Handy–Bessis bounds for a superconducting island with Josephson energy −5 cos φ − 0.8 sin 2φ + sin 3φ

A superconducting island has H = 4n² + V in units of its charging energy e²/2C, with V = −5 cos φ − 0.8 sin 2φ + sin 3φ. The phase φ has period 2π, and n = −i d/dφ counts Cooper pairs, with no cut-off. V has a local minimum of −5.15 at φ ≈ −0.201; a local maximum of 6.11 at φ ≈ 2.73. Bound the lowest level, E₀.

Bounds, including derived ones, are rounded outwards (lower ones down, upper ones up). Widths come from the printed numbers.

The lowest state has no node, so cₜ = ∫ψ cos tφ dφ and sₜ = ∫ψ sin tφ dφ are the moments of a positive measure. For a test function h, (H − E)h = R with
  R = −4h″ + (−5 cos φ − 0.8 sin 2φ + sin 3φ − E)h.
At E = E₀, ∫Rψ dφ = 0. Taking h = cos tφ and sin tφ gives
  −2.5cₜ₊₁ + [4t² − E]cₜ − 2.5cₜ₋₁ + 0.5sₜ₊₃ − 0.4sₜ₊₂ + 0.4sₜ₋₂ − 0.5sₜ₋₃ = 0
  −0.5cₜ₊₃ + 0.4cₜ₊₂ − 0.4cₜ₋₂ + 0.5cₜ₋₃ − 2.5sₜ₊₁ + [4t² − E]sₜ − 2.5sₜ₋₁ = 0
With c₀ = 1, in terms of E, c₁, s₁, c₂, s₂ and c₃,
  s₃ = E + 5c₁ + 0.8s₂
  c₄ = −0.8c₁ + 8s₁ − 2Es₁ + c₂ − 5s₂ + 0.8c₃
  s₄ = 5 + 0.8E − 4c₁ + 2Ec₁ + 0.8s₁ + 5c₂ − 0.36s₂
  c₅ = −0.8 − 5E − 24.64c₁ + 1.4s₁ − 1.6Es₁ + 0.8c₂ + 24s₂ − 2Es₂ + 0.64c₃
  s₅ = 4 + 0.64E + 1.8c₁ + 1.6Ec₁ − 0.36s₁ − 28c₂ + 2Ec₂ − 0.288s₂ + 5c₃

Their Toeplitz matrix must be positive. Where that fails, some h has R > 0, which the integral above forbids at E₀. At E = −4,
  h = 2 + cos φ
  h″ = −cos φ
  R = 5.5 − 2 cos φ − 0.4 sin φ − 2.5 cos 2φ − 1.1 sin 2φ + 1.6 sin 3φ + 0.5 sin 4φ
R is positive, with minimum 0.48 at φ ≈ −0.225. As h > 0 too, the local energy E + R/h exceeds E, and E₀ > −4 (Barta).
At E = −2.6,
  h = 1900 + 1400 cos φ + 200 cos 2φ + 40 sin 2φ + cos 3φ − 40 sin 3φ
  h″ = −1400 cos φ − 800 cos 2φ − 160 sin 2φ − 9 cos 3φ + 360 sin 3φ
  R = 1404 − 724 cos φ − 559.6 sin φ + 217.5 cos 2φ + 24 sin 2φ − 461.4 cos 3φ − 304 sin 3φ + 13.5 cos 4φ + 720 sin 4φ − 36 cos 5φ + 99.6 sin 5φ + 20 cos 6φ + 0.5 sin 6φ
R is positive, with minimum 180 at φ ≈ −0.221. Also h > 0, so E₀ > −2.6.
At E = −1.7,
  h = −1500 − 1500 cos φ − 200 sin φ − 200 cos 2φ − 60 sin 2φ − cos 3φ + 30 sin 3φ
  h″ = 1500 cos φ + 200 sin φ + 800 cos 2φ + 240 sin 2φ + 9 cos 3φ − 270 sin 3φ
  R = 1239 − 512 cos φ − 490.4 sin φ + 112.5 cos 2φ − 187 sin 2φ + 382.3 cos 3φ + 381 sin 3φ + 78.5 cos 4φ − 745 sin 4φ + 42 cos 5φ − 99.6 sin 5φ − 15 cos 6φ − 0.5 sin 6φ
R is positive, with minimum 69 at φ ≈ 0.538. Here h < 0, so the local energy E + R/h is below E, and E₀ < −1.7.
The table has the best bounds found as more moments are used, each with an exactly checked h. Diagonalization guides the search for E. The interval's width is relative to the first excitation energy, E₁ − E₀ ≈ 5.63.

moments up to | matrix size | E₀ | width | seconds
harmonic 4 | 5 | [−3.6, 0.4] | 0.71 | 0.05
harmonic 6 | 7 | [−2.45, −1.85] | 0.11 | 0.05
harmonic 8 | 9 | [−2.173, −2.161] | 0.0021 | 0.06
harmonic 10 | 11 | [−2.16725, −2.16677] | 8.5×10⁻⁵ | 0.1
harmonic 12 | 13 | [−2.1670112, −2.1670020] | 1.6×10⁻⁶ | 0.2
harmonic 14 | 15 | [−2.16700663, −2.16700658] | 8.9×10⁻⁹ | 0.2

E₀ is concave in the coefficient of sin 2φ in V, with slope ⟨sin 2φ⟩. The same method gives E₀ ≥ −2.1705368 at −0.9 and E₀ ≥ −2.1643411 at −0.7. The chords to E₀ ≤ −2.16700658 at −0.8 put ⟨sin 2φ⟩ in [0.0266, 0.0354], and diagonalization gives 0.0310.

Perturbation theory about the free island multiplies its lowest state by 1 + h₁ + h₂ + …, with
  h₁ = (225 cos φ + 9 sin 2φ − 5 sin 3φ)/180
Its partial sums, of the terms as rounded, compare with the best bounds on E₀ as follows.

order | energy term | sum | (sum − nearer bound)/(E₁ − E₀)
0 and 1 | 0 | 0 | 0.38
2 | −2843/900 ≈ −3.159 | −3.159 | −0.18
3 | 7/144 ≈ 0.049 | −3.110 | −0.17
4 | ≈ 2.095 | −1.015 | 0.20
5 | ≈ −0.041 | −1.056 | 0.20
6 | ≈ −2.962 | −4.018 | −0.33

Let E* be the lowest level for V = −2.5 cos φ − 0.8 sin 2φ + sin 3φ. With test functions h,
  R = −4h″ + (−2.5 cos φ − 0.8 sin 2φ + sin 3φ − E)h
  −1.25cₜ₊₁ + [4t² − E]cₜ − 1.25cₜ₋₁ + 0.5sₜ₊₃ − 0.4sₜ₊₂ + 0.4sₜ₋₂ − 0.5sₜ₋₃ = 0
  −0.5cₜ₊₃ + 0.4cₜ₊₂ − 0.4cₜ₋₂ + 0.5cₜ₋₃ − 1.25sₜ₊₁ + [4t² − E]sₜ − 1.25sₜ₋₁ = 0
  s₃ = E + 2.5c₁ + 0.8s₂
  c₄ = −0.8c₁ + 8s₁ − 2Es₁ + c₂ − 2.5s₂ + 0.8c₃
  s₄ = 2.5 + 0.8E − 6c₁ + 2Ec₁ + 0.8s₁ + 2.5c₂ − 0.36s₂
At E = −2,
  h = 3 + cos φ
  h″ = −cos φ
  R = 4.75 − 1.5 cos φ − 0.4 sin φ − 1.25 cos 2φ − 1.9 sin 2φ + 2.6 sin 3φ + 0.5 sin 4φ
R is positive, with minimum 0.97 at φ ≈ −0.307. Also h > 0, so E* > −2.
At E = −0.3,
  h = −19000 − 11000 cos φ − 1000 sin φ − 1000 cos 2φ − 500 sin 2φ − cos 3φ + 300 sin 3φ
  h″ = 11000 cos φ + 1000 sin φ + 4000 cos 2φ + 2000 sin 2φ + 9 cos 3φ − 2700 sin 3φ
  R = 8400 + 1480 cos φ + 224.6 sin φ − 3048.75 cos 2φ + 2425 sin 2φ + 813.7 cos 3φ − 3085 sin 3φ + 301.25 cos 4φ − 5475 sin 4φ + 370 cos 5φ − 499.6 sin 5φ − 150 cos 6φ − 0.5 sin 6φ
R is positive, with minimum 900 at φ ≈ 0.391. Here h < 0, so the local energy E + R/h is below E, and E* < −0.3.
Moments up to harmonic 14 put E* in [−0.70080908, −0.70080902], and E* − E₀ in [1.46619750, 1.46619761].